Free energy of a spin-1/2 Heisenberg cluster of seven sites

Quantum spins a, b, c, d, e, f, g of size 1/2 have H = ΣJ S·S′ = a·b + a·c + a·d + a·f + b·c + b·d + c·d + e·f + f·g. With ħ and Boltzmann's constant 1, bound F = −T ln Z at T = 1.

Bounds are rounded outwards (lower ones down, upper ones up), and the gaps between them come from the printed numbers.

There are 2⁷ = 128 states. With X = S(S + 1) = 3/4, the means mₙ of Hⁿ over them are m₁ = 0, m₂ = ΣJ²XX′/3 = (9×(3/4)²)/3 = 27/16 and, with four triangles, abc, abd, acd and bcd, m₃ = (2/3)ΣΠ(JX) − ΣJ³XX′/6 = (2/3)(4×27/64) − (81/16)/6 = 9/32. Exact integer traces give the next ones as 1629/256, 225/256, 117783/4096, −15309/8192.

Adding angular momenta, b·(a + c + d) ≥ −5/4, (a·c + a·d + c·d) ≥ −3/4 and f·(a + e + g) ≥ −5/4, so H ≥ −13/4. Parallel spins give the ceiling 9/4.

Z/128 is the mean over the spectrum of φ(x) = exp(−x), whose derivatives alternate in sign. A Gauss, Radau or Lobatto rule replaces the spectrum by a few weighted nodes with the same first K moments. It fixes none, one or both of those two ends as nodes, and the others are the roots of an orthogonal polynomial. By Hermite's remainder it overestimates Z if it has a node at −13/4, and otherwise underestimates it.
K = 2: Radau gives (27/196) φ(−13/4) + (169/196) φ(27/52) ≈ 3.553 + 0.513, so F ≥ −6.255.
   Radau gives (3/4) φ(−3/4) + (1/4) φ(9/4) ≈ 1.588 + 0.026, so F ≤ −5.330.
K = 3: Lobatto gives (18/319) φ(−13/4) + 0.7460 φ(−7/20) + (113/572) φ(9/4) ≈ 1.455 + 1.059 + 0.021, so F ≥ −5.783.
   Gauss, from the roots of 48x² − 8x − 81, gives 0.5320 φ((1 − 2√61)/12) + 0.4680 φ((1 + 2√61)/12) ≈ 1.799 + 0.117, so F ≤ −5.502.
K = 4: Radau, from the roots of 1808x² − 1584x − 2385, gives 0.03047 φ(−13/4) + 0.6172 φ(−0.7912) + 0.35229 φ(1.6673) ≈ 0.786 + 1.362 + 0.066, so F ≥ −5.647.
   Radau, from the roots of 32x² + 44x − 17, gives 0.3034 φ((−11 − √257)/16) + 0.5450 φ((−11 + √257)/16) + (37/244) φ(9/4) ≈ 1.643 + 0.398 + 0.016, so F ≤ −5.573.
K = 5: Lobatto, from the roots of 356x² + 227x − 281, gives 0.01567 φ(−13/4) + 0.41620 φ(−1.2627) + 0.4319 φ(0.6251) + 0.1362 φ(9/4) ≈ 0.404 + 1.471 + 0.231 + 0.014, so F ≥ −5.604.
   Gauss, from the roots of 1184x³ + 224x² − 4502x − 711, gives 0.1958 φ(−1.967) + 0.5597 φ(−0.1577) + 0.2445 φ(1.936) ≈ 1.400 + 0.655 + 0.035, so F ≤ −5.589.
K = 6: Radau, from the roots of x³ − 0.41221x² − 3.2755x + 0.19282, gives 0.007956 φ(−13/4) + 0.26777 φ(−1.6473) + 0.5057 φ(0.05850) + 0.2186 φ(2.001) ≈ 0.2052 + 1.3905 + 0.4770 + 0.0296, so F ≥ −5.596.
   Radau, from the roots of 6720x³ + 9568x² − 14144x − 8443, gives 0.14104 φ(−2.1342) + 0.5022 φ(−0.4903) + 0.2436 φ(1.201) + 0.1132 φ(9/4) ≈ 1.192 + 0.820 + 0.073 + 0.012, so F ≤ −5.592.

Twenty traces took <0.01 s. Gaps are relative to −T ln 128 − F, which is 0.741 at the last row's midpoint.
K | F ≥ | F ≤ | gap
6 | −5.5951 | −5.5925 | 0.35%
7 | −5.59376 | −5.59333 | 0.058%
8 | −5.593529 | −5.593468 | 0.0082%
9 | −5.5934889 | −5.5934819 | 0.00094%
10 | −5.59348489 | −5.59348408 | 0.00011%
11 | −5.593484264 | −5.593484206 | 7.8×10⁻⁶%
For the lower bound at K = 6, the bond-by-bond floor −27/4 gives −5.6038, and the floor −2.61 from a certified diagonalization gives −5.5941.

The susceptibility has χT = tr M²e^(−H/T)/Z, with M = ΣSᶻ. The same rules bound that trace, on the spectrum weighted by M², and it is divided by the opposite bound on Z. The mean of M² over all states is ΣX/3 = 7/4, that of M²H is (2/9)ΣJXX′ = 9/8, and higher powers of H give 225/64, 327/64, 14739/1024, 49179/2048. With K = 12:
T | F ≥ | F ≤ | χT ≥ | χT ≤
4 | −19.615 | −19.614 | 1.488 | 1.489
2 | −10.106 | −10.105 | 1.270 | 1.271
1 | −5.594 | −5.593 | 0.955 | 0.956
1/2 | −3.665 | −3.664 | 0.613 | 0.614
1/4 | −2.990 | −2.988 | 0.342 | 0.351